Shooting with a truncated series for a sextic-plus-octic potential in four dimensions

(a) A particle in four dimensions has H = −∇² + V with V = r⁸ + r⁶ (ħ²/2m = 1). E₀ is its lowest energy. Enclose E₀ with a few terms of a Taylor series.
(b) E₀ is its lowest energy with angular momentum ℓ = 1. The rest is as in (a).

(a) The ground state has no node, so work among radial states. Here ∇²ψ = ψ″ + 3ψ′/r, with weight r³.

Solve (H − E)Pφ = 0 by a series P = Σcₙrⁿ with c₀ = 1, and cut it off, leaving (H − E)Pφ = Rφ. If P > 0 and R ≥ 0, Barta's inequality gives E₀ ≥ E. If R ≤ 0 up to a first zero of P, then Pφ cut off there is a trial state, and E₀ ≤ E.

With E = 6 and φ = e^(−2r²), n(n + 2)cₙ = (8n − 6)cₙ₋₂ − 16cₙ₋₄ + cₙ₋₈ + cₙ₋₁₀. So c₂ = 10/8 = 5/4 and c₄ = (65/2 − 16)/24 = 11/16. Stopping there,
  P = 11r⁴/16 + 5r²/4 + 1 > 0
  R = 11r¹²/16 + 31r¹⁰/16 + 9r⁸/4 − 10r⁶ + 71r⁴/8 = r⁴(r² − 1)²(11r⁴/16 + 53r²/16 + 131/16) + 49r⁶/16 + 11r⁴/16 ≥ 0
so E₀ ≥ 6.

With E = 9 and φ = e^(−3r²/2), n(n + 2)cₙ = (6n − 9)cₙ₋₂ − 9cₙ₋₄ + cₙ₋₈ + cₙ₋₁₀. So c₂ = 3/8, c₄ = (45/8 − 9)/24 = −9/64 and c₆ = (−243/64 − 27/8)/48 = −153/1024. Stopping there,
  P(2) = 1 + 3/2 − 9/4 − 153/16 < 0
  −R = 153r¹⁴/1024 + 297r¹²/1024 − 15r¹⁰/64 − 2785r⁸/1024 + 3647r⁶/1024 = r⁶(r² − 3/2)²(153r⁴/1024 + 189r²/256 + 6223/4096) + r¹⁰/8 + 725r⁸/4096 + 2345r⁶/16384 ≥ 0 up to r = 2
so E₀ ≤ 9.

So 6.00 ≤ E₀ ≤ 9.00, a gap of 38% of the zero-point energy. Numerically (uncertified) E₀ ≈ 7.812. On the same scale the lower bound misses it by 23%, and the upper by 15%.

(b) Writing ψ = rYf(r), with Y a spherical harmonic, makes f a radial function in 6 dimensions, with ∇²f = f″ + 5f′/r and weight r⁵.

With E = 12 and φ = e^(−9r²/4), n(n + 4)cₙ = (9n − 3)cₙ₋₂ − (81/4)cₙ₋₄ + cₙ₋₈ + cₙ₋₁₀. So c₂ = 15/12 = 5/4 and c₄ = (165/4 − 81/4)/32 = 21/32. Stopping there,
  P = 21r⁴/32 + 5r²/4 + 1 > 0
  R = 21r¹²/32 + 61r¹⁰/32 + 9r⁸/4 − 1573r⁶/128 + 261r⁴/32 = r⁴(r² − 1)²(21r⁴/32 + 103r²/32 + 257/32) + 71r⁶/128 + r⁴/8 ≥ 0
so E₀ ≥ 12.

With E = 15 and φ = e^(−7r²/4), n(n + 4)cₙ = (7n − 8)cₙ₋₂ − (49/4)cₙ₋₄ + cₙ₋₈ + cₙ₋₁₀. So c₂ = 6/12 = 1/2, c₄ = (10 − 49/4)/32 = −9/128 and c₆ = (−153/64 − 49/8)/60 = −109/768. Stopping there,
  P(2) = 1 + 2 − 9/8 − 109/12 < 0
  −R = 109r¹⁴/768 + 163r¹²/768 − 55r¹⁰/128 − 9949r⁸/3072 + 2535r⁶/512 = r⁸(r² − 2)²(109r²/768 + 599/768) + (815/384)r⁶(r² − 3/2)² + 9r⁸/1024 + 45r⁶/256 ≥ 0 up to r = 2
so E₀ ≤ 15.

So 12.0 ≤ E₀ ≤ 15.0, a gap of 22% of the height above the bottom of the well. Numerically (uncertified) E₀ ≈ 13.57. On the same scale the lower bound misses it by 12%, and the upper by 11%.